Torsional levels of 2-(pyrazol-1-yl)pyridine

Let φ be the N–N–C–N dihedral angle of 2-(pyrazol-1-yl)pyridine (SMILES c1ccc(-n2cccn2)nc1). In cm⁻¹, on 2π-periodic functions,

H = −F d²/dφ² + V, F = 0.511, V = 1794 + 1105 cos φ − 639 cos 2φ + 195 cos 3φ + 172 cos 4φ + 27 cos 5φ.

V was fitted to MP2/def2-TZVP energies along a relaxed scan (rms error 20 cm⁻¹), and F to the inverse reduced moment of inertia; the rounded numbers define H. Let E₀ < E₁ < … be the levels whose states are even in φ. Bound the ground level E₀ and the spacings above it, and find what they prove about the shape of 2-(pyrazol-1-yl)pyridine. All claims are about this model, not about experiment.

Bounds, including derived ones, the tabulated min U and any figure marked "at least" or "at most", are rounded outwards (lower ones down, upper ones up). Percentages come from the printed numbers.

Between 0° and 180°, V peaks at 0° (2654.0) and 83° (2646.2). The well at 42° has V = 2242.09971 and V″ = 3755.6512, so its harmonic quantum is √(2·0.511·3755.6512) = 61.95382 and its harmonic ground level 2273.07662. The well at 180° has V = 0.00000 and V″ = 3339.0000, so its harmonic quantum is √(2·0.511·3339.0000) = 58.41625 and its harmonic ground level 29.20813.

For any S(φ), Barta's inequality with exp S gives E₀ ≥ min U, where U = V − 0.511(S″ + S′²). A cosine series S makes U a polynomial in cos φ, whose minimum is checked by Sturm's theorem.

S = −57.1 cos φ gives U ≈ 960.9652 + 1075.8219 cos φ + 194.0348 cos 2φ + 195.0000 cos 3φ + 172.0000 cos 4φ + 27.0000 cos 5φ, with the minimum 29.1221 at 174°.

S = −70.109 cos φ − 3.245 cos 2φ gives a U with the minima 29.2185 at 73° and 29.1808 at 175°.

S = −69.79526 cos φ − 2.219517 cos 2φ + 0.417874 cos 3φ gives a U with the minima 29.207598 at 87°, 29.206885 at 171° and 29.206883 at 180°.

cosines in S | best min U found | distance to the upper bound 29.207057, relative to the zero-point energy 29.2 | time
1 | 29.122 | 0.29% | 70 ms
2 | 29.180 | 0.093% | 100 ms
3 | 29.20688 | 0.00061% | 200 ms

Excited levels need another argument. Keep cos mφ for m ≤ M. Within the omitted waves H ≥ 0.511m², and only the first 5 of them couple back, so a finite matrix bounds every level from below. That floor passes E₂₁ only from m ≈ √(2272/0.511) = 66.7. The upper ends are Ritz values, and the results after this table use M = 90. Rows that would repeat the one above are left out.

M | E₀ | E₂₁ | time
30 | [29.20690, 29.20707] | [699, 2619] | 30 ms
40 | [29.207056, 29.207057] | [1128, 2495] | 40 ms
50 | [29.207056, 29.207057] | [1660, 2390] | 50 ms
60 | [29.207056, 29.207057] | [2085, 2297] | 70 ms
70 | [29.207056, 29.207057] | [2227, 2273] | 90 ms
80 | [29.207056, 29.207057] | [2272.492427, 2272.492428] | 100 ms

In this table Barta's bound with 3 cosines is passed at M = 30. The lowest harmonic level, 29.20813, is too high by at least 0.0010.

With E₁ in [146.0099, 146.0100], the spacing E₁ − E₀ is 116.80 to 116.81. The same truncation works in the other sector, where the bounds are subtracted before rounding. Among sin mφ, the lowest level is 58.409 to 58.410 above E₀. E₀ is about 2617.0 below the lowest peak, at 83°.

Which levels belong to the well at 42°? A Ritz vector's residual, over the certified distance to the neighbouring levels, bounds the error in any probability (Davis–Kahan), here by 7×10⁻⁸. The weights from 0° to 83°, with its symmetric images, are:

level | energy | weight
E₀ | [29.207056, 29.207057] | ≤ 0.001
E₁ | [146.0099, 146.0100] | ≤ 0.001
E₂ | [262.7056, 262.7057] | ≤ 0.001
E₁₈ | [2028.8205, 2028.8206] | ≤ 0.001
E₁₉ | [2125.7774, 2125.7775] | ≤ 0.001
E₂₀ | [2219.8357, 2219.8358] | ≤ 0.001
E₂₁ | [2272.492427, 2272.492428] | ≥ 0.999

The omitted levels, E₃ to E₁₇, have weights of at most 0.001. So E₂₁ is the first of these levels to lie mostly in that range, and it is below the well's rim, 2646.2. That conformer of 2-(pyrazol-1-yl)pyridine is 2243.2 to 2243.3 cm⁻¹ above the ground level. Against the well at 180°, the minima alone would say 2242.10, and the harmonic levels 2243.87.

Gaps and ratios use the printed bounds unless stated. Intermediate decimals and uncertified values are each rounded from full precision, but the harmonic levels and the differences between wells use the printed ones.